Delsarte–Yudin and Cohn–Woo three-point bounds for 55 particles on the sphere S⁶ with the logarithmic repulsion −ln r

N = 55 classical particles lie on the unit sphere in ℝ⁷, and r is the chord between two. The energy E sums −ln r over all 1485 pairs, and E₀ is its minimum.

Bounds are rounded outwards (lower ones down, upper ones up). The percentages that pairs and triples leave or close come from the printed bounds, and shares of the slack are rounded so that they add up.

With t = x·y = 1 − r²/2, a pair has f(t) = −½ ln(2 − 2t). The zonal polynomials of S⁶ are P₁ = t, P₂ = (7t² − 1)/6, P₃ = (3t³ − t)/2, P₄ = (33t⁴ − 18t² + 1)/16, P₅ = (143t⁵ − 110t³ + 15t)/48, … By the addition theorem, each structure factor S_k = 1 + (2/55) Σ_pairs P_k(t) is a sum of squares. For h = Σ c_k P_k,
E = 1512.5 c₀ − 27.5 h(1) + Σ_pairs (f − h) + 27.5 Σ_(k≥1) c_k S_k,
so E₀ ≥ 1512.5 c₀ − 27.5 h(1) if h ≤ f and c₁, c₂, … ≥ 0.

Where should h touch f? The uniform moments are ⟨t^j⟩ = 0, 1/7, 0, 1/21, 0, … If S₁ to S_m vanished, a particle's 54 partners would have Σ t^j = 55⟨t^j⟩ − 1 = −1, 48/7, −1, 34/21, −1, … up to j = m. Rule m, the Gauss or Radau quadrature for these sums, puts w partners at each root t of a polynomial. As f's derivatives are nonnegative, its Hermite interpolant there is an h ≤ f. Each has c_k ≥ 0, and proves E₀ ≥ 27.5 Σ w f. The last column is the rule's own 1 + Σ w P_(m+1)(t), which no real configuration can make negative. All entries are calculated from the unrounded t and w.
m | polynomial | t (w) | f(t) | lower bound | S_(m+1)
1 | 54t + 1 | −0.019 (54) | −0.3557 | −528.3 | −8.0
2 | (t + 1)(371t − 41) | −1 (6.27), 0.111 (47.73) | −0.6931, −0.2880 | −497.7 | −7.8
3 | 329t² + 42t − 41 | −0.423 (23.59), 0.295 (30.41) | −0.5228, −0.1719 | −482.88 | −1.3
4 | (t + 1)(369t² + 2t − 41) | −1 (0.96), −0.336 (26.36), 0.331 (26.68) | −0.6931, −0.4914, −0.1459 | −481.584 | 0.085
At m = 5, 60t³ + 63t² − 6t − 7 has a root outside (−1, 1). Rule 4 has S₆ = 3.8, S₇ = −0.0026, S₈ = 0.92, S₉ = 0.056, S₁₀ = 2.3. Imposing S_k ≥ 0 up to k = 18 gives −481.584.

For an explicit h of degree 4, round the nodes to −1, −0.34, −0.34, 0.33, 0.33 (doubled where h is tangent). Calculated unrounded and shown to 6 decimals, f's divided differences are
order 0: −0.693147, −0.492908, −0.492908, −0.146335, −0.146335
order 1: 0.303392, 0.373134, 0.517274, 0.746269
order 2: 0.10567, 0.215134, 0.341783
order 3: 0.082304, 0.189029
order 4: 0.080244
h = −0.693147 + 0.303392(t + 1) + 0.10567(t + 1)(t + 0.34) + 0.082304(t + 1)(t + 0.34)² + 0.080244(t + 1)(t + 0.34)²(t − 0.33)
= −0.347374 + 0.498679t + 0.263295t² + 0.190634t³ + 0.080244t⁴
= −0.305939 + 0.562223 P₁ + 0.263198 P₂ + 0.127089 P₃ + 0.038906 P₄.
Here f − h = (t + 1)(t + 0.34)²(t − 0.33)² f⁽⁵⁾(ξ)/120 ≥ 0, h(1) = 0.68548 and E₀ ≥ −481.59.

Could real particles follow rule 4? Call its shells A, B, C. The polynomials ℓ_a = Σ ℓ_ak P_k that are 1 on shell a and 0 on the others are 0.0359 + 0.0061 P₁ + 0.9702 P₂, 0.4242 − 1.5122 P₁ − 1.9364 P₂, 0.5399 + 1.5061 P₁ + 0.9662 P₂. Sums of their products would be uniform averages, so a pair in shell c, at t, would carry 55 Σ ℓ_ak ℓ_bk P_k(t)/n_k − ℓ_a(1)δ_bc − ℓ_b(1)δ_ac triangles with the other sides a and b, where n_k = 1, 7, 27 counts harmonics. The table uses the unrounded t and ℓ, and takes each triangle on one of its sides.
ab on c | Gram determinant | count
AA on A | −4 | −0.036
AB on A | −1.785 | 0.109
AC on A | −0.448 | −0.108
BB on A | −0.452 | −0.431
BC on A | −3×10⁻⁵ | 26.679
CC on A | −0.437 | 0.109
BB on B | 0.585 | 9.642
BC on B | 0.739 | 15.73
CC on B | 0.595 | 9.974
CC on C | 0.744 | 15.823
The count is negative for AA on A, AC on A and BB on A. The count is positive, although a negative determinant forbids the triangle, for AB on A, BC on A and CC on A.

For three distinct particles x, y, z let u = x·y, v = x·z, p = y·z − uv and q = (1 − u²)(1 − v²). The zonal polynomials of the azimuths about x become Q₀ = 1, Q₁ = p, Q₂ = (6p² − q)/5, Q₃ = (8p³ − 3pq)/5, Q₄ = (80p⁴ − 48p²q + 3q²)/35, Q₅ = (24p⁵ − 20p³q + 3pq²)/7, … Averaged over triples, M_k[i, j] = 53⟨u^i v^j Q_k⟩ + ⟨u^(i+j) (1 − u²)^k⟩ is positive semidefinite, by the same addition theorem, and the Gram determinant requires q ≥ p². A semidefinite program adds this up to total degree D, and interval arithmetic verifies its bound.
D | moments | nearest shells t (w) with w > 0.06, uncertified | lower bound | seconds
8 | 40 | −1 (0.8), −0.95 (0.1), −0.34 (26.3), 0.33 (26.6) | −481.576 | 0.2
10 | 66 | −1 (0.9), −0.89 (0.1), −0.34 (25.7), −0.23 (0.7), 0.33 (26.6) | −481.5652 | 1.3
12 | 101 | …, −0.69 (0.1), −0.5 (0.3), −0.33 (26), 0.18 (0.2), 0.33 (26.4) | −481.5596 | 6.8
14 | 146 | …, −0.61 (0.2), −0.33 (26.1), −0.12 (0.1), 0.19 (0.3), 0.33 (26.3) | −481.5558 | 8.1
16 | 203 | −1 (0.9), −0.62 (0.2), −0.33 (26.2), 0.33 (26.6) | −481.5551 | 11

The best of 1000 numerical descents has, numerically, 3 kinds of site (27 + 27 + 1). Its pairs lie at t = −0.999 (×27), −0.371 (×27), −0.343 (×432), −0.333 (×135), −0.294 (×135), 0.314 (×270), 0.333 (×216), 0.334 (×27), 0.353 (×216), where f = −0.6930, −0.5042, −0.4938, −0.4903, −0.4754, −0.1580, −0.1438, −0.1437, −0.1289 (at the unrounded t). Its verified energy gives −481.5551 ≤ E₀ ≤ −481.4684. Random positions average −447.70, so the correlation energy (the amount that the upper bound saves) is 33.77. Pairs alone leave 0.34% of the correlation energy. Triples close 6.9% of that at D = 8, 16.3% at D = 10, 21.1% at D = 12, 24.4% at D = 14 and 25.0% at D = 16, leaving 0.26%.

At D = 10 the gain over pairs (uncertified) falls to 92% without M₀, 16% without M₁, 37% without M₂ and 27% without M₃. It stays above 95% without any one of q ≥ p², M₄ and M₅. At D = 16, S₁ to S₈ are 0, 0, 0, 0.014, 0.091, 3.7, 0.042, 0.91 in the relaxed optimum (where 0 means under 10⁻⁴) and 0, 0.00053, 0.016, 0.037, 0.034, 3.8, 0.022, 0.94 in the trial. On the trial, the certificate's slack comes from M₃ (51%), M₂ (23%), penalized triangles (7%), M₄ (7%), M₀ (6%), M₁ (6%) and smaller terms (under 1%). No pair's slack can exceed the gap, so interval bounds on it show that a ground state has every r ≥ 0.26.